Bosons with pair hopping on the fluorite lattice at filling 1/2

Each site of the infinite fluorite lattice (fcc A sites, bonded to B sites in all the tetrahedral holes) holds any number of bosons, n = b†b. An A site (1/3 of all) has 8 neighbours, and a B site has 4 neighbours.
H = −Σ_⟨ij⟩ K_ij + Σ u_i, with K_ij = b_i†b_j + (1/8)b_i†²b_j² + h.c. and u = 4n(n − 1).
Bound e, the lowest energy per site at mean density ⟨n⟩ = 1/2.

Bounds and percentage ranges are rounded outwards (lower ends down, upper ends up). Gaps and other percentages come from the printed numbers.

Anderson's bound writes H as a sum of overlapping cluster Hamiltonians h, each at least its lowest level. A chemical potential handles the density: replacing u by v = u + 2.9n shifts e by 1.45. Each h conserves N = Σ n, so small N can be diagonalized (levels at or near the minimum are rounded down, to certified floors). For the tail of large N, h is bounded by a sum of one-site floors, since K_ij ≤ κ_i + κ_j with κ = (7/8)n + (1/8)n².
A bond, from A to B, has h = −K₁₂ + (1/8)v₁ + ¼v₂. On |0, 2⟩, |1, 1⟩, |2, 0⟩ it is [3.45, −√2, −1/4; −√2, 1.0875, −√2; −1/4, −√2, 1.725]. For N = 0…3 the lowest levels are 0, −0.4726, −0.465, 0.097. For whole n the floor is 0.375n² − 1.0125n ≥ n − 2.6625 on A and 0.875n² − 1.15n ≥ n − 1.275 on B, so h ≥ N − 3.9375, which is at least 0.0625 from N = 4 on. So e ≥ −1.45 + 8/3 × (−0.4726) ≥ −2.711.

For the star of bonds around an A site, let h be u + 3.35n at the centre, plus the mean of 2u + 6.7n − 8K over its 8 neighbours. For N = 0…7 the lowest levels are 0, −1.001, −1.58, −1.888, −1.9782, −1.869, −1.565, −1.066, and none is below −0.361 from there to N = 11. For whole n the floor is 3n² − 7.65n ≥ 1.59n − 6.48 on the centre and 0.875n² − 1.0375n ≥ 1.59n − 1.755 on each of 8 tips, so h ≥ 1.59N − 20.52, which is at least −1.44 from N = 12 on. The stars add up to H with u replaced by u + 3.35n, so e ≥ −1.675 + 1/3 × (−1.9782) ≥ −2.335.

Trial states bound e from above. The best Gutzwiller product of one-site states that was found has probabilities P(0), P(1), … ≈ 0.452, 0.451, 0.089, 0.007, 0.001, <0.001, … with |⟨b⟩| = 0.78 on A, and 0.613, 0.351, 0.034, 0.002, <0.001, … with |⟨b⟩| = 0.63 on B. From its unrounded amplitudes, on-site energy 0.506 and hopping −2.711 give e ≤ −2.205. Products of clusters of 2 and 1 sites, holding 1/8 of the bonds, give −2.208. Those of 4 sites, holding 5/16 of the bonds, give −2.213.

In the table, a cluster's bonds first have equal weights within a class, each with its share of its ends. Then each u, n and bond gets its own weight. The chemical potential is optimized for every entry. Sectors up to the listed N (lower for a row's smaller clusters) are certified one by one, on symmetric states, which hold the lowest level by Perron–Frobenius. Gaps from the reweighted bounds to −2.213 are relative to T = 2.71, the size of the hopping energy in the cluster product.
clusters | sites | N ≤ | states in the largest sector | e ≥ (equal) | e ≥ (reweighted) | gap | seconds
bonds | 2 | 24 | 25 | −2.709 | −2.709 | 18% | 0.07
4-rings | 4 | 8 | 55 | −2.451 | −2.451 | 8.8% | 0.06
two 4-rings on one bond | 6 | 12 | 3164 | −2.381 | −2.374 | 5.9% | 0.6
stars | 9, 5 | 21 | 2624 | −2.353 | −2.335 | 4.5% | 1

Once averaged over the lattice's symmetries, a state has the same ⟨n⟩, ⟨u⟩ and ⟨K⟩ throughout each class, and reweighting exploits that. The optimum of the equally weighted stars has these uncertified averages:
part | averages | its best share of the class's u or K
α: 1 A site of degree 8 | ⟨n⟩ = 0.67, ⟨u⟩ = 0.79 | 0.99
β: 8 B sites of degree 1 | ⟨n⟩ = 0.42, ⟨u⟩ = 0.23 | 0.99
8 bonds α–β | ⟨K⟩ = 1.03 | 0.99
γ: 1 B site of degree 4 | ⟨n⟩ = 0.43, ⟨u⟩ = 0.24 | 0.01
δ: 4 A sites of degree 1 | ⟨n⟩ = 0.64, ⟨u⟩ = 0.58 | 0.01
4 bonds γ–δ | ⟨K⟩ = 1.03 | 0.01
After reweighting, and leaving out any cluster whose bonds get almost no weight, ⟨u⟩ = 0.80 on A sites, ⟨u⟩ = 0.23 on B sites and ⟨K⟩ = 1.03 on bonds. Leaving the weights of n, of u or of the bonds unoptimized gives −2.348, −2.351 or −2.349. With all weights free, also making equivalent sites agree on every P(n) up to n = 4 adds nothing visible. Thus −2.335 ≤ e ≤ −2.213, and the Gutzwiller bound is too high by 0.29% to 4.8% of T.

With the hopping scaled by s, using reweighted stars:
s | e ≥ | Gutzwiller e ≤ | its largest |⟨b⟩|
1/4 | −0.449 | −0.400 | 0.62
1/2 | −1.018 | −0.928 | 0.71
3/4 | −1.658 | −1.543 | 0.75
5/4 | −3.031 | −2.894 | 0.80
As e is concave in s, the true hopping energy at s = 1 is at least (−3.031 + 2.213)/0.25 = −3.272 and at most (−2.213 + 1.018)/0.5 = −2.39.